Bound states of a waveguide junction with four leads

· · · · · · ← A →
· · · · · · · B ·
· · · · C · · D ·
· E F G H I J K L
· M N O P · · Q ·
← R · ↓ · · · · ·

A to R are unit squares. Each arrow continues its row or column to infinity. With hard walls, bound the eigenvalues λₙ of −∇² below the continuum.

Bounds are rounded outwards (lower ones down, upper ones up). Gaps and binding energies come from the printed numbers.

The leads are 1 wide, so the continuum's edge is π² = 9.869604. Cutting off the leads and separating these pieces, with Neumann conditions on all sides that aren't entirely wall, can only lower any level that lies below the edge:

piece | size | hard on | levels/π²
A | 1×1 | top | 0 + (1/2)² = 1/4; too high: 1 + (1/2)² = 5/4
BD | 1×2 | left, right | too high: 1 + 0 = 1
C | 1×1 | left, right, top | too high: 1 + (1/2)² = 5/4
EMR | 1×3 | bottom, top | 0 + (1/3)² = 1/9; 0 + (2/3)² = 4/9; too high: 0 + 1 = 1
FN | 1×2 | bottom, top | 0 + (1/2)² = 1/4; too high: 0 + 1 = 1
GO | 1×2 | top | 0 + (1/4)² = 1/16; 0 + (3/4)² = 9/16; too high: 1 + (1/4)² = 17/16
HP | 1×2 | bottom | 0 + (1/4)² = 1/16; 0 + (3/4)² = 9/16; too high: 1 + (1/4)² = 17/16
IJ | 2×1 | bottom, top | too high: 0 + 1 = 1
K | 1×1 | no side | 0 + 0 = 0; too high: 0 + 1 = 1
L | 1×1 | right, bottom, top | too high: (1/2)² + 1 = 5/4
Q | 1×1 | left, right, bottom | too high: 1 + (1/2)² = 5/4

With nine values below 1, at most nine levels lie there. Hard walls around EFGHMNOP (4×2, with 5/16, 1/2 and 13/16) prove at least three.

Cut each lead off. A hard wall at the cut raises the levels. A Robin wall with the coefficient κ = √(t − ε), where t is that lead's threshold, can only lower any level that lies below the energy ε. With ε at the edge, finite elements (Lehmann–Goerisch from below, Ritz from above) bracket the count:

lead kept, in widths | Robin levels ≥ | hard levels ≤ | count | time
0 | 2.531, 4.360, 6.156, 6.454, 6.577, 7.712, 8.874, 10.03 | 2.967, 4.503, 6.569, 6.997, 9.245, 10.41 | 5 to 7 | 0.8 s
1/2 | 2.769, 4.433, 6.564, 6.722, 7.575, 8.233, 9.236, 10.09 | 2.798, 4.445, 6.568, 6.805, 8.515, 8.620, 9.972 | 6 to 7 | 0.8 s
3/2 | 2.783, 4.439, 6.565, 6.762, 7.917, 8.384, 9.395, 10.06 | 2.784, 4.440, 6.567, 6.765, 7.973, 8.419, 9.559, 10.16 | 7 | 1.2 s

Putting ε at each level gives the lower bounds below, and trial tails that decay at the rate κ give the upper ones. Binding is the edge minus the upper bound.

n | κ | lower | upper | binding/edge | gap/binding
1 | 2.661 | 2.78341 | 2.78343 | 71.8% | 0.00028%
2 | 2.33 | 4.43946 | 4.43949 | 55.0% | 0.00055%
3 | 1.817 | 6.56613 | 6.56638 | 33.5% | 0.0076%
4 | 1.762 | 6.76343 | 6.76360 | 31.5% | 0.0055%
5 | 1.387 | 7.94431 | 7.94454 | 19.5% | 0.012%
6 | 1.211 | 8.40109 | 8.40134 | 14.9% | 0.017%
7 | 0.6395 | 9.46026 | 9.46045 | 4.15% | 0.046%

So exactly seven levels lie below the edge. The maps give the trial probabilities in percent (uncertified), with the sign of ψ, or ± where both signs matter.

n = 1, with 1% in the leads:
 ·  ·  ·  ·  ·  · <1  ·
 ·  ·  ·  ·  ·  · <1  ·
 ·  ·  · <1  ·  · <1  ·
 3 16 20  8 <1 <1 <1 <1
 4 17 25  6  ·  · <1  ·
<1  ·  ·  ·  ·  ·  ·  ·

n = 2, with under 1% in the leads:
  ·   ·   ·   ·   ·   ·  <1   ·
  ·   ·   ·   ·   ·   ·  <1   ·
  ·   ·   ·  +1   ·   ·  <1   ·
−11 −14  +7 +17  +1  <1  <1  <1
−15 −15  +8 +10   ·   ·  <1   ·
 −1   ·   ·   ·   ·   ·   ·   ·

n = 3, with under 1% in the leads (rounding makes the sum 98%):
  ·   ·   ·   ·   ·   ·  <1   ·
  ·   ·   ·   ·   ·   ·  <1   ·
  ·   ·   ·  <1   ·   ·  +8   ·
 <1  <1  <1  <1  <1  +9 +67  +7
 <1  <1  <1  <1   ·   ·  +7   ·
 <1   ·   ·   ·   ·   ·   ·   ·

n = 4, with 2% in the leads:
  ·   ·   ·   ·   ·   ·  <1   ·
  ·   ·   ·   ·   ·   ·  <1   ·
  ·   ·   ·  +3   ·   ·  <1   ·
 +7  ±4  ±6 +32  +4  <1  −1  <1
+13  ±6 −16  +4   ·   ·  <1   ·
 +2   ·   ·   ·   ·   ·   ·   ·

n = 5, with 22% in the leads:
  ·   ·   ·   ·   ·   · +60   ·
  ·   ·   ·   ·   ·   · +17   ·
  ·   ·   ·  <1   ·   ·  +1   ·
 <1  <1  <1  <1  <1  <1  <1  <1
 <1  <1  <1  <1   ·   ·  <1   ·
 <1   ·   ·   ·   ·   ·   ·   ·

n = 6, with 11% in the leads:
  ·   ·   ·   ·   ·   ·  <1   ·
  ·   ·   ·   ·   ·   ·  <1   ·
  ·   ·   ·  −1   ·   ·  <1   ·
 ±1 −16  −9  −5  −1  <1  <1  <1
+15  ±3 +19  +7   ·   ·  <1   ·
+12   ·   ·   ·   ·   ·   ·   ·

n = 7, with 31% in the leads:
  ·   ·   ·   ·   ·   ·  <1   ·
  ·   ·   ·   ·   ·   ·  <1   ·
  ·   ·   ·  <1   ·   ·  <1   ·
 −8  ±4  +9  ±1  <1  <1  <1  <1
 ±6  ±1  ±6  −5   ·   ·  <1   ·
+29   ·   ·   ·   ·   ·   ·   ·